The magnetization curve of the spin-(½, 1) XXZ two-leg ladder with single-ion anisotropy

Each cell n ∈ ℤ has spins aₙ and bₙ of lengths ½ and 1 (ħ = 1), and

H = H₀ − h Sᶻ_total, with H₀ = Σₙ [aˣₙaˣₙ₊₁ + aʸₙaʸₙ₊₁ + bˣₙbˣₙ₊₁ + bʸₙbʸₙ₊₁ + 0.5 (aᶻₙaᶻₙ₊₁ + bᶻₙbᶻₙ₊₁ + aˣₙbˣₙ + aʸₙbʸₙ) + 0.25 aᶻₙbᶻₙ − 0.25 (bᶻₙ)²].

Bound M, the ground state's Sᶻ per cell, for h ≥ 0.

Bounds on energies, M and h are rounded outwards (lower ones down, upper ones up). Widths come from the printed bounds.

Let e(h) be the ground-state energy per cell. At h = 2, the translates of

K = aˣ₁aˣ₂ + aʸ₁aʸ₂ + bˣ₁bˣ₂ + bʸ₁bʸ₂ + 0.5 aᶻ₁aᶻ₂ + 0.5 bᶻ₁bᶻ₂ + 0.25 (aˣ₁bˣ₁ + aʸ₁bʸ₁) + 0.25 (aˣ₂bˣ₂ + aʸ₂bʸ₂) + 0.125 aᶻ₁bᶻ₁ + 0.125 aᶻ₂bᶻ₂ − 0.125 (bᶻ₁)² − 0.125 (bᶻ₂)² − aᶻ₁ − aᶻ₂ − bᶻ₁ − bᶻ₂

add up to H. The lowest sectors of K begin at −2.530 for total Sᶻ = 0 (10 states), −2.949 for 1 (8), −(85 + √113)/32 ≈ −2.9884 for 2 (4) and −2.5 for 3 (1). So e(2) ≥ −2.989.

Below, L ≤ e comes in the same way from clusters of up to nine spins, with optimized weights. These are separate certificates, which are not printed, and L(2) = −2.833 improves on the bound from K. A matrix-product state with ⟨H₀⟩ ≤ ε and magnetization m (both rounded safely) gives e ≤ U = ε − hm, rounded up. Reversing all spins shows that M ≥ 0 for h > 0. A ground state at h is a trial state at h′, so (h′ − h)M ≤ U(h) − L(h′), and the best h′ on each side gives the last column. A cluster certificate proves M = 1.5 for h > 2.977.

h | ε | m | U | L | proved M
0 | −1.9236 | 0 | −1.9236 | −1.974 | within ±0.20
0.25 | −1.9112 | 0.0985 | −1.9358 | −1.985 | 0 to 0.30
0.5 | −1.8726 | 0.2012 | −1.9732 | −2.022 | 0 to 0.40
0.75 | −1.8049 | 0.3093 | −2.0368 | −2.081 | 0.10 to 0.51
1 | −1.7051 | 0.4232 | −2.1283 | −2.173 | 0.21 to 0.63
1.25 | −1.5697 | 0.5435 | −2.249 | −2.288 | 0.33 to 0.74
1.5 | −1.3948 | 0.6706 | −2.4007 | −2.44 | 0.45 to 0.87
1.75 | −1.1787 | 0.8035 | −2.5848 | −2.618 | 0.59 to 1.00
2 | −0.9255 | 0.9386 | −2.8027 | −2.833 | 0.73 to 1.11
2.25 | −0.6455 | 1.0704 | −3.0539 | −3.082 | 0.88 to 1.21
2.5 | −0.3487 | 1.1954 | −3.3372 | −3.356 | 1.02 to 1.33
2.75 | −0.0301 | 1.3168 | −3.6513 | −3.672 | 1.18 to 1.40
3 | 0.5 | 1.5 | −4 | −4 | 1.5

The trial magnetization rises at every step of this grid until it saturates.

At h = 1.5, the rows 1 and 2 give (−2.173 + 2.4007)/0.5 ≤ M ≤ (−2.4007 + 2.833)/0.5. That interval depends on the cluster (a run of sites in the order a₁, b₁, a₂, …) as follows.

best of up to three clusters of each length, by the sum of both L | L(1) | L(2) | M(1.5) | width, as a part of saturation | time
a₁…b₂ | −2.53 | −2.989 | 0 to 1.18 | 79% | 0.05 s
b₁…b₃ | −2.337 | −2.9 | 0.12 to 1.00 | 59% | 0.09 s
a₁…b₃ | −2.252 | −2.892 | 0.29 to 0.99 | 47% | 0.2 s
b₁…b₄ | −2.209 | −2.852 | 0.38 to 0.91 | 35% | 1 s
a₁…b₄ | −2.185 | −2.846 | 0.43 to 0.90 | 31% | 2 s
first table (up to 9 spins) | −2.173 | −2.833 | 0.45 to 0.87 | 28% | 12 s

The rounded table can't prove an exactly flat plateau, but it limits how wide one can be. A state of magnetization M has ⟨H₀⟩ ≥ L + hM for every row of the first table. To be a ground state it must lie at or below every trial energy, which is possible only between the fields listed here for chosen values of M.

M | ⟨H₀⟩ ≥ | lowest h | highest h
0 | −1.974 | 0 | (−1.8726 + 1.974)/0.2012 ≤ 0.51
1/2 | −1.663 | (−1.663 + 1.8049)/(0.5 − 0.3093) ≥ 0.74 | (−1.3948 + 1.663)/(0.6706 − 0.5) ≤ 1.58
1 | −0.832 | (−0.832 + 1.1787)/(1 − 0.8035) ≥ 1.76 | (−0.3487 + 0.832)/(1.1954 − 1) ≤ 2.48